Casimir inequalities for a spin-(2, ½) Heisenberg strip with two sites, one pentagon and one hexagon per cell

Each cell n ∈ ℤ has spins aₙ and bₙ of lengths 2 and ½ (ħ = 1), and

H = Σₙ [2 aₙ·aₙ₊₁ + aₙ·bₙ₊₁ + bₙ·aₙ₊₂].

Bound the ground-state energy per cell, e, in exact rationals by adding angular momenta.

Bounds and percentage ranges are rounded outwards (lower ends down, upper ends up), but a fraction's decimal after ≈ is rounded to the nearest. The gap and percentages come from the printed bounds.

Averaged over n, let x = ⟨aₙ·aₙ₊₁⟩ and y = ⟨aₙ·bₙ₊₁ + bₙ·aₙ₊₂⟩/2, so that e = 2x + 2y. A block here is two groups of spins, with one coupling inside each and one between them. The pairs in a group of total length A add up to [A(A + 1) − Σs(s + 1)]/2, and groups of lengths A ≥ B have a scalar product in [−B(A + 1), AB]. A block's lowest level, averaged over its images under the lattice's symmetries, is a linear inequality on the means, and a linear program combines these.

Single bonds give x ≥ −6 and y ≥ −3/2, so e ≥ −12 − 3 = −15.

Blocks of three spins:
- a₂·(a₁ + a₃) ≥ −2×(4 + 1), so x ≥ −5 (the last optimum had −6).
- b₂·(a₁ + a₄) ≥ −½×(4 + 1), so y ≥ −5/4 (was −3/2).
Then e = 2x + 2y ≥ −10 − 5/2 = −25/2 = −12.5. An optimal point is x = −5, y = −5/4.

Blocks of four spins:
- a₂·(a₁ + a₃ + b₃) ≥ −2×(9/2 + 1), so 2x + y ≥ −11 (was −45/4).
Then e = (2x + y) + y ≥ −11 − 5/4 = −49/4 = −12.25. An optimal point is x = −39/8, y = −5/4.

Blocks of five spins:
- a₃·(b₁ + a₂ + a₄ + b₄) ≥ −2×(5 + 1), so x + y ≥ −6 (was −49/8).
Then e = 2(x + y) ≥ −12. An optimal point is x = −5, y = −1. Such blocks of six gain nothing in x and y alone.

Bring in the uncoupled p = ⟨aₙ·bₙ + bₙ·aₙ₊₁⟩/2, q = ⟨aₙ·aₙ₊₂⟩ and r = ⟨aₙ·bₙ₊₂ + bₙ·aₙ₊₃⟩/2, which must cancel in the end:
- With a₁ + a₃ + b₃ of length ½, 3/2, 5/2, 7/2 or 9/2, 9 a₂·(a₁ + a₃ + b₃) + 4 (a₁·a₃ + a₁·b₃ + a₃·b₃) is at least −75/2, −117/2, −71, −75 or −75, so 18x + 9y + 4p + 4q + 4r ≥ −75.
- Of the 10 choices of length for a₁ + a₃ and a₂ + b₃, 8 (a₁ + a₃)·(a₂ + b₃) + 3 a₁·a₃ + 16 a₂·b₃ is least at (3, 3/2), (4, 3/2) and (4, 5/2), the first giving −48 + 0 − 24 = −72, so 16x + 16y + 8p + 3q + 8r ≥ −72.
- With a₁ + a₂ of length 0, 1, 2, 3 or 4, −4 b₁·(a₁ + a₂) + a₁·a₂ is at least −6, −7, −7, −6 or −4, so x − 8p ≥ −7.
- With b₁ + a₃ of length 3/2 or 5/2, −5 a₁·(b₁ + a₃) + 4 b₁·a₃ is at least −15 − 6 = −21 or −25 + 4 = −21, so 4y − 5p − 5q ≥ −21.
- a₁·b₃ ≤ ½×2, so r ≤ 1.
Then e = (142/5135)(18x + 9y + 4p + 4q + 4r) + (464/5135)(16x + 16y + 8p + 3q + 8r) + (58/1027)(x − 8p) + (392/5135)(4y − 5p − 5q) − (856/1027)r ≥ −2130/1027 − 33408/5135 − 406/1027 − 8232/5135 − 856/1027 = −11720/1027 ≈ −11.4119. An optimal point is x = −4637/1027, y = −1223/1027, p = 319/1027, q = 232/79, r = 1.

Bring in the uncoupled t = ⟨bₙ·bₙ₊₃⟩, which must cancel in the end:
- With b₁ + a₂ + a₄ + b₄ of length 0, 1, 2, 3, 4 or 5, 5 a₃·(b₁ + a₂ + a₄ + b₄) + 2 (b₁·a₂ + b₁·a₄ + b₁·b₄ + a₂·a₄ + a₂·b₄ + a₄·b₄) is at least −27/2, −53/2, −75/2, −83/2, −87/2 or −87/2, so 5x + 5y + 2p + q + 2r + t ≥ −87/4.
- With b₁ + a₂ and a₄ + b₄ of lengths (3/2, 3/2), (3/2, 5/2), (5/2, 3/2) or (5/2, 5/2), −5 (b₁ + a₂)·(a₄ + b₄) + 3 b₁·a₂ + 5 a₄·b₄ is at least −45/4 − 9/2 − 15/2 = −93/4, −75/4 − 9/2 + 5 = −73/4, −75/4 + 3 − 15/2 = −93/4 or −125/4 + 3 + 5 = −93/4, so 8p − 5q − 10r − 5t ≥ −93/4.
- With b₁ + a₂ of length 3/2 or 5/2, −5 b₄·(b₁ + a₂) + b₁·a₂ is at least −15/4 − 3/2 = −21/4 or −25/4 + 1 = −21/4, so p − 5r − 5t ≥ −21/4.
Then e = (110/293)(5x + 5y + 2p + q + 2r + t) + (36/293)(x − 8p) + (9/293)(4y − 5p − 5q) + (13/293)(8p − 5q − 10r − 5t) + (9/293)(p − 5r − 5t) − (45/293)r ≥ −4785/586 − 252/293 − 189/293 − 1209/1172 − 189/1172 − 45/293 = −3228/293 ≈ −11.0171. An optimal point is x = −1307/293, y = −307/293, p = 93/293, q = 892/293, r = 1, t = 133/1172.

All two-group blocks of up to six among seven consecutive spins (ordered a₁, b₁, a₂, …), with 9 unknowns, give e ≥ −10.9315 from 8 inequalities, a separate certificate that is not printed. The uncoupled p, q, r and t were picked with hindsight, by trying subsets of the means in this program's certificate.

From above, take products of blocks in which two groups at full length are coupled to their least total spin. The projection theorem gives the moments, and a bond between blocks has their product. Periods of 1, 2, 3 and 4 cells were searched.
- Single spins, repeated every two cells: point a₁, b₂ up and b₁, a₂ down. Then x = −4 and y = (2×1 − 2×1)/4 = 0, so e ≤ −8.
- Pairs: nothing lower was found.
- Up to five spins, repeated every four cells: couple b₁ + a₂ + a₄ + b₄ (spin 5) with a₃ to total spin 3, pointing down, so that, for example, ⟨a₂·a₃⟩ = −24/5, ⟨b₁·a₃⟩ = −6/5, ⟨aᶻ₂⟩ = −9/5, ⟨bᶻ₁⟩ = −9/20 and ⟨aᶻ₃⟩ = 3/2; point a₁ up and b₂, b₃ down. Then x = (−2×18/5 − 2×24/5)/4 = −21/5 and y = (−2×1 + 2×9/10 − 2×6/5 + 2×81/100)/8 = −49/400, so e ≤ −1729/200 = −8.645.

Numerically, locally translation-invariant density matrices on 7 spins certify e ≥ −10.529 (0.5 s for the best cluster tried), and a matrix-product state of bond dimension 32 certifies e ≤ −10.091 (2 s). The gap between the rational bounds −10.9315 (from all two-group blocks) and −1729/200 is 2.29, about 23% of |e| ≈ 10.091. By the numerical bounds, the rational lower bound's own error is 17 to 37% of that gap.

The matrix-product state has x = −4.4601, y = −0.5857, p = 0.1830, q = 2.7208, r = 0.6450 and t = −0.0602 (uncertified). Its excess over −3228/293, which includes its own error, is the sum of each inequality's slack times its multiplier:

inequality | slack | multiplier | product
5x + 5y + 2p + q + 2r + t ≥ −87/4 | 0.8376 | 110/293 | 0.3145
x − 8p ≥ −7 | 1.0759 | 36/293 | 0.1322
4y − 5p − 5q ≥ −21 | 4.1382 | 9/293 | 0.1271
8p − 5q − 10r − 5t ≥ −93/4 | 4.9610 | 13/293 | 0.2201
p − 5r − 5t ≥ −21/4 | 2.5090 | 9/293 | 0.0771
r ≤ 1 | 0.3550 | 45/293 | 0.0545

These products, from the rounded means, add up to 0.9255.

With coupling J on the y bonds, e = 2x + 2Jy. Leaving out the uncoupled pairs, the inequalities above give:

J | optimal x, y | e ≥
0 to 1 | −5, −1 | −10 − 2J
1 to 8 | −19/4, −5/4 | −19/2 − (5/2)J